Glauber dynamics of the Ising antiferromagnet in a field on the Lieb lattice

Every site of the Lieb lattice (each corner site has 4 neighbours; each edge site has 2 neighbours) has a spin + or −. A configuration's weight has a factor 3/5 per bond with equal spins and 5 per +. At rate 1 each site is redrawn given the rest. Bound the generator's least nonzero decay rate Δ, for all large periodic systems whose sides are multiples of 6 cells.

All bounds and ranges are rounded outwards (lower limits down, upper ones up). The percentage width comes from the printed bounds.

Dobrushin's bound. A one-site difference between two coupled copies heals at rate 1. It spreads to a neighbour no faster than its influence, the total variation by which it changes that neighbour's law. So Δ ≥ 1 − Σ influence. Throughout, outside neighbours are treated as independent, even if shared or adjacent, which only adds cases. A site's law, as one neighbour (the partner) changes, with one row for each value of its odds:
other neighbours | odds +:− without the partner | P(+) if the partner is +, − | influence (decimals rounded up)
corner site:
+++ | 27:25 | 81/206, 9/14 | 180/721
++− | 3:1 | 9/14, 5/6 | 4/21
+−− | 25:3 | 5/6, 125/134 | 20/201
−−− | 625:27 | 125/134, 3125/3206 | 0.0419
edge site:
+ | 3:1 | 9/14, 5/6 | 4/21
− | 25:3 | 5/6, 125/134 | 20/201
Here weighting corner and edge sites 5:4 multiplies each term by the neighbour's weight over the site's, and 1 − max((16/5)·4/21, (5/2)·180/721) gives Δ ≥ 271/721.

Pairs. Minus the generator is a sum H of projectors hₓ = 1 − (conditional average over site x), which commute unless adjacent, so H² ≥ H + Σ{h,h′} over bonds. Also {h,h′} ≥ −c(th + h′/t) for any t > 0, with c the two sites' maximal correlation given the rest. The largest distinct values:
their odds without each other | joint weights | c²
27:25, 3:1 | [[81,45], [125,25]] | 3600²/(126·150·206·70) = 0.04755
27:25, 25:3 | [[405,81], [625,45]] | 32400²/(486·670·1030·126) = 0.02484
3:1, 3:1 | [[9,5], [5,1]] | 16²/(14·6·14·6) = 16/441
3:1, 25:3 | [[225,45], [125,9]] | 3600²/(270·134·350·54) = 80/4221
25:3, 25:3 | [[625,125], [125,9]] | 10000²/(750·134·750·134) = 0.009901
625:27, 3:1 | [[5625,3125], [405,81]] | 0.007981
So c ≤ 0.2181. Then weighting corner and edge sites 7:5 multiplies each term by the neighbour's weight over the site's, and 1 − max((20/7)·0.2181, (14/5)·0.2181) gives Δ ≥ 0.376.

The coefficient of h may depend on the other sites, which h leaves alone. An exact check shows {h,h′} + ah + a′h′ ≥ 0 with these a, listed by the site's odds without its partner, for partner +, −:
corner site: 27:25 → 0.14, 0.22; 3:1 → 0.11, 0.21; 25:3 → 0.06, 0.17; 625:27 → 0.03, 0.14
edge site: 3:1 → 0.27, 0.39; 25:3 → 0.15, 0.27
Over its bonds, a site's a add up, for example, to 4·0.14 = 0.56 amid ++++ (corner); 0.22 + 3·0.11 = 0.55 amid +++− (corner); 2·0.21 + 2·0.06 = 0.54 amid ++−− (corner); 3·0.17 + 0.03 = 0.54 amid +−−− (corner); 2·0.27 = 0.54 amid ++ (edge); 0.39 + 0.15 = 0.54 amid +− (edge); 2·0.27 = 0.54 amid −− (edge). The largest possible sum is 0.56, so Δ ≥ 0.44.

Clusters. A semidefinite program shares the products in H² among the bonds and the connected sets of k sites, so that each set's Σb{h,h′} + Σah is ≥ 0 for every boundary. Then Δ ≥ 1 − Σa, summed over the sets that contain a site.
k | shapes | boundary cases | Δ ≥ (each a constant) | Δ ≥ (each a depends on the neighbours) | unknowns in the latter | seconds
2 | 1 | 8 | 0.383 | 0.472 | 12 | 0.03
3 | 2 | 27 | 0.469 | 0.488 | 40 | 0.09
4 | 2 | 40 | 0.474 | 0.491 | 60 | 0.5
5 | 4 | 88 | 0.483 | 0.494 | 110 | 6
Without the positive products of non-neighbours, k = 5 gives 0.480.

Upper bound. Δ ≤ ⟨H²⟩/⟨H⟩ for any test function. Take Σεₓuₓ, with u = 1, −1 on +, − and ε alternating in sign, of size 4:3 on corner and edge sites. With dₓ = hₓuₓ, the ratio is 1 + 2Σ_bonds Re(ε*ε′)⟨dd′⟩/Σ_sites |ε|²⟨d²⟩. Each average lies between its extremes over all boundary conditions of a surrounding patch:
patch | ⟨d²⟩ corner | ⟨d²⟩ edge | ⟨dd′⟩ | Δ ≤
6 sites (0.02 s) | 0.778 to 0.899 | 0.556 to 0.771 | 0.11 to 0.165 | 0.627
10 sites (0.03 s) | 0.787 to 0.859 | 0.591 to 0.661 | 0.116 to 0.138 | 0.566
14 sites (0.06 s) | 0.804 to 0.855 | 0.614 to 0.658 | 0.119 to 0.134 | 0.553
20 sites (1 s) | 0.827 to 0.85 | 0.622 to 0.651 | 0.123 to 0.132 | 0.534
Per cell, the last is 1 + (−96·0.123)/(16·0.85 + 18·0.651). So 0.494 ≤ Δ ≤ 0.534, a width of 7.5% of the upper bound.